A one-dimensional cluster A₂BC with contact forces

The real line holds two bosons A of mass 1, one particle B of mass 2 and a fixed centre C. H = Σpᵢ²/2mᵢ + Σgᵢⱼδ(xᵢ − xⱼ) over six pairs (ħ = 1), where g(AA) = 0, g(AB) = −1, g(AC) = −1 and g(BC) = −2. Is A₂BC stable, and where is the bottom E of its spectrum?

Decimal bounds, including those on the margin of stability, are rounded outwards (lower ones down, upper ones up). Percentages come from the printed bounds.

A pair of reduced mass μ has the cusp exp(−κ|x|), with κ = −μg: κ(AA) = 0 × 1/2 = 0, κ(AB) = 1 × 2/3 = 2/3, κ(AC) = 1 × 1 = 1 and κ(BC) = 2 × 2 = 4. So AB is bound at −½ × 2/3 × 1 = −1/3, AC is bound at −½ × 1 × 1 = −1/2 and BC is bound at −½ × 4 × 2 = −4.

Share each particle's kinetic energy equally among its attractive pairs (two for A, three for B), which then have reduced masses μ(AB) = 3/2, μ(AC) = 2 and μ(BC) = 6. That gives E ≥ −Σμg²/2 = −31/2 = −15.5000.

Barta: E is at least the least Hψ/ψ of any positive ψ. The product ψ of the six cusps cancels every δ, and decays in each gap at the rate a = Σκ of the pairs spanning it. With vᵢ = −∂ᵢ ln ψ/mᵢ, the six orderings up to reflection have
ordering | a | v | Hψ/ψ = −Σ½mv² | probability
AABC | 5/3, 10/3, 6 | −5/3, −5/3, −4/3, 0 | −25/18 − 25/18 − 16/9 = −41/9 | 34/193
AACB | 5/3, 10/3, 16/3 | −5/3, −5/3, 0, 8/3 | −25/18 − 25/18 − 64/9 = −89/9 | 153/772
ABAC | 5/3, 17/3, 6 | −5/3, −2, −1/3, 0 | −25/18 − 4 − 1/18 = −49/9 | 20/193
ABCA | 5/3, 17/3, 5/3 | −5/3, −2, 0, 5/3 | −25/18 − 4 − 25/18 = −61/9 | 72/193
ACAB | 5/3, 17/3, 16/3 | −5/3, 0, 1/3, 8/3 | −25/18 − 1/18 − 64/9 = −77/9 | 45/386
BAAC | 16/3, 17/3, 6 | −8/3, −1/3, −1/3, 0 | −64/9 − 1/18 − 1/18 = −65/9 | 25/772
The least value, in AACB, proves E ≥ −89/9 ≥ −9.8889. The probabilities go as 1/Πa, and averaging gives E ≤ −4103/579 ≤ −7.0863.

The v need not be a gradient. Squaring ∂ᵢ + mᵢvᵢ proves E ≥ −max Σ½mv² whenever the separation speeds of two neighbours, before and after their exchange, add up to at least −2g: 0 for AA, 2 for AB, 2 for AC and 4 for BC. The centre C keeps v = 0. The optimum rounds to this, with v reversed and negated in mirror images.
ordering | v | Σ½mv²
AABC | −1.98, −1.98, −1.82, 0 | 7.2328
AACB | −1.58, −1.58, 0, 2.18 | 7.2488
ABAC | −2.1, −2.22, −0.38, 0 | 7.2056
ABCA | −1.96, −2, 0, 1.62 | 7.233
ACAB | −1.48, 0, 0.42, 2.46 | 7.235
BAAC | −2.64, −0.52, −0.52, 0 | 7.24
In ABCA, for instance, AB has −0.04 + 2.04 = 2 with BACA, BC has 2 + 2 = 4 with ACBA and CA has 1.62 + 0.38 = 2 with ABAC. Hence E ≥ −7.2488.

For an upper bound, let the rate in a gap depend freely on the two groups that it separates: a = 1.7 for A–ABC, 4.9 for B–A₂C, 6.5 for C–A₂B, 3.4 for A₂–BC and 5.7 for AB–AC.
ordering | probability | v | Σ½mv² | contacts Σga
AABC | 0.1612 | −1.7, −1.7, −1.55, 0 | 5.293 | −3.4 − 13 = −16.4
AACB | 0.2139 | −1.7, −1.7, 0, 2.45 | 8.893 | −3.4 − 9.8 = −13.2
ABAC | 0.0962 | −1.7, −2, −0.8, 0 | 5.765 | −1.7 − 5.7 − 6.5 = −13.9
ABCA | 0.3677 | −1.7, −2, 0, 1.7 | 6.890 | −1.7 − 11.4 − 1.7 = −14.8
ACAB | 0.1276 | −1.7, 0, 0.8, 2.45 | 7.768 | −1.7 − 5.7 − 4.9 = −12.3
BAAC | 0.0334 | −2.45, −0.8, −0.8, 0 | 6.643 | −4.9 − 6.5 = −11.4
The unrounded entries give E ≤ −7.1405, and sums of 3, 8 and 24 such functions, with identical particles told apart and then symmetrized, give −7.1565, −7.1771 and −7.1841 (1.1 s).

Against E ≤ −7.1841, relative gaps are 116% for shared kinetic energy, 38% for Barta and 0.71% for the unrounded v, whose bound is −7.2351 (10 ms). Uncertified, the optimum's multipliers (and the trial state) give probability 0.359 (0.363) to ABCA, 0.242 (0.227) to AACB and 0.139 (0.153) to AABC, the trial state's three likeliest orderings, while ⟨δ⟩ is 0.85 (0.85) for AA, 1.43 (1.38) for AB, 1.56 (1.57) for AC and 4.25 (4.23) for BC.

The same bound on the fragments gives thresholds of at least −5.6126 for A + ABC, −4 for A₂ + BC, −1 for B + A₂C, −5/6 for AB + AC and at least −0.6863 for C + A₂B. So A₂BC is stable, by at least 1.5715, or about 22% of |E|.